Two electrons in a plane and a fixed charge of −0.5 in a trap, odd under reflection: a lower bound from the local energy, built term by term

Electrons 1 and 2 move in the xy plane around a fixed centre of charge −0.5. Their distances from it are a and b, and from each other u, and ∇ acts on the coordinates of both. A harmonic trap of frequency 2 pulls both towards the centre. E is the lowest level with orbital angular momentum 0 whose spatial wave function is odd under y → −y. In atomic units
  H = −∇²/2 + V, with V = 1/(2a) + 1/(2b) + 1/u + 2a² + 2b².
A large variational calculation gives E ≈ 10.04200 (computed). The task is to prove a lower bound without a basis set.

The configurations are |a − b| ≤ u ≤ a + b. The cosines of the triangle's angles at 1, 2 and the centre are c₁ = (a² + u² − b²)/(2au), c₂ = (b² + u² − a²)/(2bu) and c = (a² + b² − u²)/(2ab). The Cartesian coordinates x₁, y₁, x₂, y₂ are measured from the centre. The lowest state is unique and has no nodes beyond those that its symmetry forces, so it is χ times a function of a, b and u that is symmetric in a and b, where χ = x₁y₂ − y₁x₂. As ∇²χ = 0, ∇²(χf) = χΔf, where Δf = ∇²f + 2∇χ·∇f/χ. Then
  |∇a|² = 1, |∇b|² = 1, |∇u|² = 2, ∇a·∇b = 0, ∇a·∇u = c₁, ∇b·∇u = c₂, Δa = 3/a, Δb = 3/b, Δu = 6/u.

The local energy of φ = χ exp(−S) is
  W = Hφ/φ = V + ΔS/2 − |∇S|²/2.
For any state ψ of this form, integration by parts gives ⟨ψ|H − W|ψ⟩ = ∫|∇ψ − ψ∇φ/φ|²/2 ≥ 0, so E ≥ inf W (Barta's inequality). Here S must be finite inside the region. It may have cusps, but no kink across a surface, which would add a delta function to W. W is concave in the coefficients of S, so optimizing them is a convex problem with one constraint for each configuration, and only a few constraints are active. Adding a multiple of f to S changes W at the rate Δf/2 − ∇S·∇f. It can raise the best bound by at most its coefficient times the sum of these rates, weighted by the active constraints' Lagrange multipliers. Limits are for ε → 0⁺. Where W diverges, the constraint is that its leading coefficient is not negative, and the rates are those of that coefficient. The rates use the printed coefficients. Multipliers and optimized values are only computed. The multipliers add up to 1, apart from those where W diverges, and negligible ones are left out. “Proved” means that W ≥ the bound, with its denominators cleared, was verified rigorously for all configurations by Bernstein subdivision. Proved bounds are rounded down, and the gaps and their percentages come from the bounds and E as printed.

Start with S = α(a + b) + βu + γ(a² + b²), for which
  W = (3α + 1)/(2a) + (3α + 1)/(2b) + (3β + 1)/u + 8γ − β² + 2a² + 2b² − (α + 2γa)²/2 − (α + 2γb)²/2 − βc₁(α + 2γa) − βc₂(α + 2γb).
With γ = 1, β = −0.16 and α = −0.15, E ≥ 9.883 is proved, which leaves a gap of 0.16 to the computed E.
At the optimum, the active constraints are:
  (1) a = 0.93199, b = 0.93, u = 1.36 (94° apart as seen from the centre): multiplier 1
  (2) a = 2/ε, b = 1/ε, u = 1/ε (both far away, in line on the same side of the centre): ε²W → 10 − 10γ², multiplier 0.1

Each new term comes from a scan of simple ones, with constants sized from the variational wave function. Every candidate in turn is added, with all the coefficients roughly optimized, and one is picked by how much of the gap it closes, with a penalty for a long Δf. The other candidates shown are sampled afterwards, favouring those that gain, but leaving out any that beat it or nearly tie. Pairs of the candidates shown are tried too, though some may be skipped. A pair is kept only if it looks clearly better than those tried that include the term picked and have no tiny coefficient. The search also tries dropping a term that it added earlier, or changing any constant in it. These tries are reported only when they are adopted.

Round 1. About 110 candidates are tried for a term δf, including these:
  f = ln(1 + a + u) + ln(1 + b + u), Δf = 3/(a(1 + a + u)) + 6/(u(1 + a + u)) − (3 + 2c₁)/(1 + a + u)² + 3/(b(1 + b + u)) + 6/(u(1 + b + u)) − (3 + 2c₂)/(1 + b + u)².
  f = ab/(a + b), Δf = 3a/(b(a + b)) + 3b/(a(a + b)) − 5a/(a + b)² − 5b/(a + b)² + 4ab/(a + b)³.
  f = ln(3 + a + u) + ln(3 + b + u), Δf = 3/(a(3 + a + u)) + 6/(u(3 + a + u)) − (3 + 2c₁)/(3 + a + u)² + 3/(b(3 + b + u)) + 6/(u(3 + b + u)) − (3 + 2c₂)/(3 + b + u)².
  f = 1/(10 + a + b + u), Δf = −3/(a(10 + a + b + u)²) − 3/(b(10 + a + b + u)²) − 6/(u(10 + a + b + u)²) + 4(2 + c₁ + c₂)/(10 + a + b + u)³.
One more from the sample is left out, because its weighted sum of rates is unreliable.
With all the coefficients optimized again:
  f | rates at (1), (2) | weighted sum | best δ | bound
  ln(1 + a + u) + ln(1 + b + u) | −0.39, 0 | −0.39 | −0.13 | 9.935
  ab/(a + b) | −0.26, 0 | −0.26 | −0.20 | 9.936
  ln(3 + a + u) + ln(3 + b + u) | −0.14, 0 | −0.14 | −0.60 | 9.977
  1/(10 + a + b + u) | 0.0027, 0 | 0.0027 | 26 | 9.958
Keep ln(3 + a + u) + ln(3 + b + u), so that S = α(a + b) + βu + γ(a² + b²) + δ(ln(3 + a + u) + ln(3 + b + u)).
With δ = −0.6, γ = 0.999, β = 0.07 and α = −0.05, E ≥ 9.975 is proved, which leaves a gap of 0.067.
At the optimum, the active constraints are:
  (1) a = 0.88, b = 0.88, u = 1.25 (91° apart as seen from the centre): multiplier 0.92
  (2) a = 1.35, b = 1.35, u = 2.7 (in line on opposite sides of the centre): multiplier 0.06
  (3) a = 4.5, b = 4.5, u = 9 (in line on opposite sides of the centre): multiplier 0.02
  (4) a = ε + ε², b = ε, u = ε² (both at the centre, in line on the same side of the centre): ε²W → 3β + 2δ + 1, multiplier 0.028
Constraint (1) lies on a = b, where
  W = (3α + 1)/b + (3β + 1)/u + 8γ + 4b² + 3δ/(b(3 + b + u)) + 6δ/(u(3 + b + u)) − 3δ/(3 + b + u)² − δu/(b(3 + b + u)²) − (4b² − u²)(β + 2δ/(3 + b + u))²/(4b²) − (α + 0.5βu/b + 2γb + δ/(3 + b + u) + δu/(b(3 + b + u)))².

Round 2. About 100 candidates are tried for a term ηf, including these:
  f = ln(5 + a² + b²), Δf = 16/(5 + a² + b²) − 4a²/(5 + a² + b²)² − 4b²/(5 + a² + b²)².
  f = ab/(0.5 + a + b), Δf = 3a/(b(0.5 + a + b)) + 3b/(a(0.5 + a + b)) − 5a/(0.5 + a + b)² − 5b/(0.5 + a + b)² + 4ab/(0.5 + a + b)³.
  f = b(a − u)/(1 + a + u) + a(b − u)/(1 + b + u).
  f = ln(1 + a² + b²), Δf = 16/(1 + a² + b²) − 4a²/(1 + a² + b²)² − 4b²/(1 + a² + b²)².
  f = au/(3 + a + u)² + bu/(3 + b + u)².
  f = ab/(2 + a + b), Δf = 3a/(b(2 + a + b)) + 3b/(a(2 + a + b)) − 5a/(2 + a + b)² − 5b/(2 + a + b)² + 4ab/(2 + a + b)³.
With all the coefficients optimized again:
  f | rates at (1), (2), (3), (4) | weighted sum | best η | bound
  ln(5 + a² + b²) | 0.36, −0.71, −3.4, 0 | 0.22 | 0.23 | 10.016
  ab/(0.5 + a + b) | −0.10, −0.81, −4.3, 0 | −0.23 | −0.18 | 10.010
  b(a − u)/(1 + a + u) + a(b − u)/(1 + b + u) | −0.46, 0.97, 5.7, 0 | −0.25 | −0.065 | 9.987
  ln(1 + a² + b²) | 0.63, −1.5, −3.7, 0 | 0.42 | 0.092 | 10.003
  au/(3 + a + u)² + bu/(3 + b + u)² | −0.0075, −0.16, −0.21, 0 | −0.021 | −1.0 | 9.991
  ab/(2 + a + b) | −0.013, −0.64, −4.2, 0 | −0.13 | −0.28 | 9.998
Keep ln(5 + a² + b²), so that S = α(a + b) + βu + γ(a² + b²) + δ(ln(3 + a + u) + ln(3 + b + u)) + η ln(5 + a² + b²).
With η = 0.24, δ = −0.57, γ = 0.995, β = 0.053 and α = −0.112, E ≥ 10.015 is proved, which leaves a gap of 0.027.
At the optimum, the active constraints are:
  (1) a = 1.47, b = 0.82, u = 1.65 (87° apart as seen from the centre): multiplier 0.7
  (2) a = 0.6, b = 0.6, u = 0.8 (84° apart as seen from the centre): multiplier 0.28
  (3) a = 1.7, b = 1, u = 2.7 (in line on opposite sides of the centre): multiplier 0.02

Round 3. About 100 candidates are tried for a term ζf, including these:
  f = 1/(3 + a + b + u), Δf = −3/(a(3 + a + b + u)²) − 3/(b(3 + a + b + u)²) − 6/(u(3 + a + b + u)²) + 4(2 + c₁ + c₂)/(3 + a + b + u)³.
  f = u/(5 + a + b), Δf = 6/(u(5 + a + b)) − 2(c₁ + c₂)/(5 + a + b)² − 3u/(a(5 + a + b)²) − 3u/(b(5 + a + b)²) + 4u/(5 + a + b)³.
  f = u²/(3 + a + b + u), Δf = 16/(3 + a + b + u) − 3u²/(a(3 + a + b + u)²) − 3u²/(b(3 + a + b + u)²) − 2u(7 + 2c₁ + 2c₂)/(3 + a + b + u)² + 4u²(2 + c₁ + c₂)/(3 + a + b + u)³.
  f = ln(0.5 + a − b + u) + ln(0.5 − a + b + u).
  f = ab/(0.5 + a + b)², Δf = 3a/(b(0.5 + a + b)²) + 3b/(a(0.5 + a + b)²) − 10a/(0.5 + a + b)³ − 10b/(0.5 + a + b)³ + 12ab/(0.5 + a + b)⁴.
  f = u/(0.5 + a + b), Δf = 6/(u(0.5 + a + b)) − 2(c₁ + c₂)/(0.5 + a + b)² − 3u/(a(0.5 + a + b)²) − 3u/(b(0.5 + a + b)²) + 4u/(0.5 + a + b)³.
With all the coefficients optimized again:
  f | rates at (1), (2), (3) | weighted sum | best ζ | bound
  1/(3 + a + b + u) | 0.066, −0.19, 0.10 | −0.005 | −0.18 | 10.0166
  u/(5 + a + b) | −0.115, 0.360, −0.401 | 0.012 | 1.1 | 10.0253
  u²/(3 + a + b + u) | −0.24, 0.97, −1.8 | 0.068 | 0.097 | 10.0200
  ln(0.5 + a − b + u) + ln(0.5 − a + b + u) | −1.4, 2.0, −2.7 | −0.47 | −0.0036 | 10.0179
  ab/(0.5 + a + b)² | −0.049, −0.030, −0.068 | −0.044 | −0.14 | 10.0215
  u/(0.5 + a + b) | −0.12, 0.62, −0.55 | 0.079 | 0.033 | 10.0179
Keep u/(5 + a + b), so that S = α(a + b) + βu + γ(a² + b²) + δ(ln(3 + a + u) + ln(3 + b + u)) + η ln(5 + a² + b²) + ζu/(5 + a + b).
With ζ = 1.1, η = 0.2, δ = −0.784, γ = 1, β = −0.0306 and α = −0.037, E ≥ 10.0245 is proved, which leaves a gap of 0.018.
At the optimum, the active constraints are:
  (1) a = 1.62, b = 0.78, u = 1.31 (53° apart as seen from the centre): multiplier 0.41
  (2) a = 1.33, b = 0.8, u = 2.13 (in line on opposite sides of the centre): multiplier 0.28
  (3) a = 0.63, b = 0.63, u = 0.92 (94° apart as seen from the centre): multiplier 0.27
  (4) a = 0.875, b = 0.875, u = 1.75 (in line on opposite sides of the centre): multiplier 0.04
  (5) a = ε + ε², b = ε, u = ε² (both at the centre, in line on the same side of the centre): ε²W → 3β + 2δ + 3ζ/5 + 1, multiplier 0.032
Constraint (4) lies on a = 0.5u, b = 0.5u, where
  W = 3(2α + β + 1)/u + 8γ + u² + 12δ/(u(3 + 1.5u)) − 5δ/(3 + 1.5u)² + 3ζ/(u(5 + u)) − 8ζ/(5 + u)² + 2ζu/(5 + u)³ + 8η/(5 + 0.5u²) − ηu²/(5 + 0.5u²)² − (α + β + γu + 3δ/(3 + 1.5u) + ζ/(5 + u) − ζu/(5 + u)² + ηu/(5 + 0.5u²))².

Round 4. About 90 candidates are tried for a term κf, including these:
  f = u²/(5 + u), Δf = 16/(5 + u) − 14u/(5 + u)² + 4u²/(5 + u)³.
  f = abu/(1 + a + b + u)³.
  f = (a − b)²/(5 + u)², Δf = 6(a − b)/(a(5 + u)²) − 6(a − b)/(b(5 + u)²) + 4/(5 + u)² − 12(a − b)²/(u(5 + u)³) + 8(a − b)(c₂ − c₁)/(5 + u)³ + 12(a − b)²/(5 + u)⁴.
  f = u²/(10 + a + b + u), Δf = 16/(10 + a + b + u) − 3u²/(a(10 + a + b + u)²) − 3u²/(b(10 + a + b + u)²) − 2u(7 + 2c₁ + 2c₂)/(10 + a + b + u)² + 4u²(2 + c₁ + c₂)/(10 + a + b + u)³.
  f = u/(0.5 + a + b).
  f = u²/(0.5 + a + b), Δf = 16/(0.5 + a + b) − 3u²/(a(0.5 + a + b)²) − 3u²/(b(0.5 + a + b)²) − 4u(c₁ + c₂)/(0.5 + a + b)² + 4u²/(0.5 + a + b)³.
  f = ln(0.3 + a) + ln(0.3 + b), Δf = 3/(a(0.3 + a)) − 1/(0.3 + a)² + 3/(b(0.3 + b)) − 1/(0.3 + b)².
With all the coefficients optimized again:
  f | rates at (1), (2), (3), (4), (5) | weighted sum | best κ | bound
  u²/(5 + u) | 0.230, −1.02, 0.843, −0.362, 0 | 0.022 | no gain (meaning under about 1% of what is left to gain)
  abu/(1 + a + b + u)³ | −0.010, −0.0045, 0.00085, −0.0077, 0 | −0.0054 | −1.3 | 10.0309
  (a − b)²/(5 + u)² | −0.070, 0.0050, 0.057, 0.044, 0 | −0.010 | −0.051 | 10.0255
  u²/(10 + a + b + u) | 0.140, −0.548, 0.413, −0.210, 0 | 0.0071 | no gain
  u/(0.5 + a + b) | 0.29, −0.71, 0.19, −0.80, 6 | 0.13 | 0.0086 | 10.0255
  u²/(0.5 + a + b) | 0.990, −3.22, 1.98, −2.10, 0 | −0.045 | −0.010 | 10.0256
  ln(0.3 + a) + ln(0.3 + b) | −1.2, −0.86, 2.0, −0.26, 0 | −0.20 | −0.018 | 10.0271
Keep abu/(1 + a + b + u)³, so that S = α(a + b) + βu + γ(a² + b²) + δ(ln(3 + a + u) + ln(3 + b + u)) + η ln(5 + a² + b²) + ζu/(5 + a + b) + κabu/(1 + a + b + u)³.
With κ = −1.3, ζ = 0.9, η = 0.16, δ = −0.727, γ = 1, β = −0.0247 and α = −0.0358, E ≥ 10.0307 is proved, which leaves a gap of 0.011.
At the optimum, the active constraints are:
  (1) a = 1.48, b = 0.72, u = 1.39 (69° apart as seen from the centre): multiplier 0.46
  (2) a = 1.34, b = 0.73, u = 2.07 (in line on opposite sides of the centre): multiplier 0.31
  (3) a = 0.69, b = 0.69, u = 0.85 (76° apart as seen from the centre): multiplier 0.23
  (4) a = 0.32 + ε, b = 0.32, u = ε (electrons 1 and 2 together): εW → 3β + 150δ/83 + 25ζ/47 + 4800κ/68921 + 1, multiplier 0.057
  (5) a = 2/ε, b = 1/ε, u = 1/ε (both far away, in line on the same side of the centre): ε²W → 10 − 10γ², multiplier 0.014

Round 5. About 70 candidates are tried for a term νf, including these:
  f = b/(3 + a + u) + a/(3 + b + u).
  f = ln(0.5 + u), Δf = 6/(u(0.5 + u)) − 2/(0.5 + u)².
  f = u²/(5 + u).
  f = (a − u)²/(3 + a + u)² + (b − u)²/(3 + b + u)².
  f = ln(1 + (a − b)²), Δf = 6(a − b)/(a(1 + (a − b)²)) − 6(a − b)/(b(1 + (a − b)²)) + 4/(1 + (a − b)²) − 8(a − b)²/(1 + (a − b)²)².
  f = ab/(a + b).
With all the coefficients optimized again:
  f | rates at (1), (2), (3), (4), (5) | weighted sum | best ν | bound
  b/(3 + a + u) + a/(3 + b + u) | −0.17, 0.021, 0.25, −0.17, 0 | −0.024 | −0.048 | 10.0316
  ln(0.5 + u) | −0.36, −0.97, 1.3, 6, 0 | 0.17 | 0.056 | 10.0362
  u²/(5 + u) | 0.13, −0.91, 0.92, 0, 0 | −0.011 | −0.028 | 10.0312
  (a − u)²/(3 + a + u)² + (b − u)²/(3 + b + u)² | 0.065, −0.19, 0.20, −0.38, 0 | −0.0047 | −0.091 | 10.0312
  ln(1 + (a − b)²) | −2.1, −1.3, 2, 0, 0 | −0.91 | −0.0037 | 10.0328
  ab/(a + b) | −0.048, −0.042, 0.19, 0, 0 | 0.0086 | no gain
Keep ln(0.5 + u), so that S = α(a + b) + βu + γ(a² + b²) + δ(ln(3 + a + u) + ln(3 + b + u)) + η ln(5 + a² + b²) + ζu/(5 + a + b) + κabu/(1 + a + b + u)³ + ν ln(0.5 + u).
With ν = 0.056, κ = −2.9, ζ = 1, η = 0.07, δ = −0.863, γ = 0.9995, β = −0.0185 and α = 0.029, E ≥ 10.036 is proved, which leaves a gap of 0.0060.
At the optimum, the active constraints are:
  (1) a = 1.14, b = 0.53, u = 1.22 (86° apart as seen from the centre): multiplier 0.4497
  (2) a = 1.5, b = 0.92, u = 2.42 (in line on opposite sides of the centre): multiplier 0.27
  (3) a = 0.88, b = 0.88, u = 0.73 (49° apart as seen from the centre): multiplier 0.18
  (4) a = 1.74, b = 0.86, u = 1.36 (50° apart as seen from the centre): multiplier 0.1
  (5) a = 10, b = 10, u = 3 (17° apart as seen from the centre): multiplier 0.0003

Round 6. About 70 candidates are tried for a term τf, including these:
  f = ln(0.1 + (a − b)²), Δf = 6(a − b)/(a(0.1 + (a − b)²)) − 6(a − b)/(b(0.1 + (a − b)²)) + 4/(0.1 + (a − b)²) − 8(a − b)²/(0.1 + (a − b)²)².
  f = u²/(a + b), Δf = 16/(a + b) − 3u²/(a(a + b)²) − 3u²/(b(a + b)²) − 4u(c₁ + c₂)/(a + b)² + 4u²/(a + b)³.
  f = u²/(10 + a + b + u).
  f = ln(1 + (a − b)²).
  f = u²/(2 + a + b), Δf = 16/(2 + a + b) − 3u²/(a(2 + a + b)²) − 3u²/(b(2 + a + b)²) − 4u(c₁ + c₂)/(2 + a + b)² + 4u²/(2 + a + b)³.
With all the coefficients optimized again:
  f | rates at (1), (2), (3), (4), (5) | weighted sum | best τ | bound
  ln(0.1 + (a − b)²) | −9.4, −7.4, 20, −6.9, 20 | −3.3 | −0.000048 | 10.0363
  u²/(a + b) | 0.843, −4.46, 3.55, 1.19, −0.458 | −0.067 | −0.0039 | 10.0363
  u²/(10 + a + b + u) | 0.20, −0.81, 0.50, 0.11, −0.46 | −0.028 | −0.060 | 10.0369
  ln(1 + (a − b)²) | −1.7, −0.85, 2, −2.4, 2 | −0.87 | −0.0025 | 10.0373
  u²/(2 + a + b) | 0.61, −2.8, 1.7, 0.51, −0.49 | −0.12 | −0.019 | 10.0371
Keep ln(1 + (a − b)²), so that S = α(a + b) + βu + γ(a² + b²) + δ(ln(3 + a + u) + ln(3 + b + u)) + η ln(5 + a² + b²) + ζu/(5 + a + b) + κabu/(1 + a + b + u)³ + ν ln(0.5 + u) + τ ln(1 + (a − b)²).
With τ = −0.0025, ν = 0.037, κ = −2.7, ζ = 0.88, η = 0.114, δ = −0.789, γ = 1, β = −0.0187 and α = −0.0032, E ≥ 10.0371 is proved, which leaves a gap of 0.0049.

In all, S = −0.0032(a + b) − 0.0187u + a² + b² − 0.789(ln(3 + a + u) + ln(3 + b + u)) + 0.114 ln(5 + a² + b²) + 0.88u/(5 + a + b) − 2.7abu/(1 + a + b + u)³ + 0.037 ln(0.5 + u) − 0.0025 ln(1 + (a − b)²)
gives E ≥ 10.0371. The gap is 3.1% of the first one. Optimized, all the terms give 10.0373, and leaving out one that was added earlier would give:
  without ln(3 + a + u) + ln(3 + b + u): 10.012
  without ln(5 + a² + b²): 10.0332
  without u/(5 + a + b): 10.0317
  without abu/(1 + a + b + u)³: 10.0257
  without ln(0.5 + u): 10.0328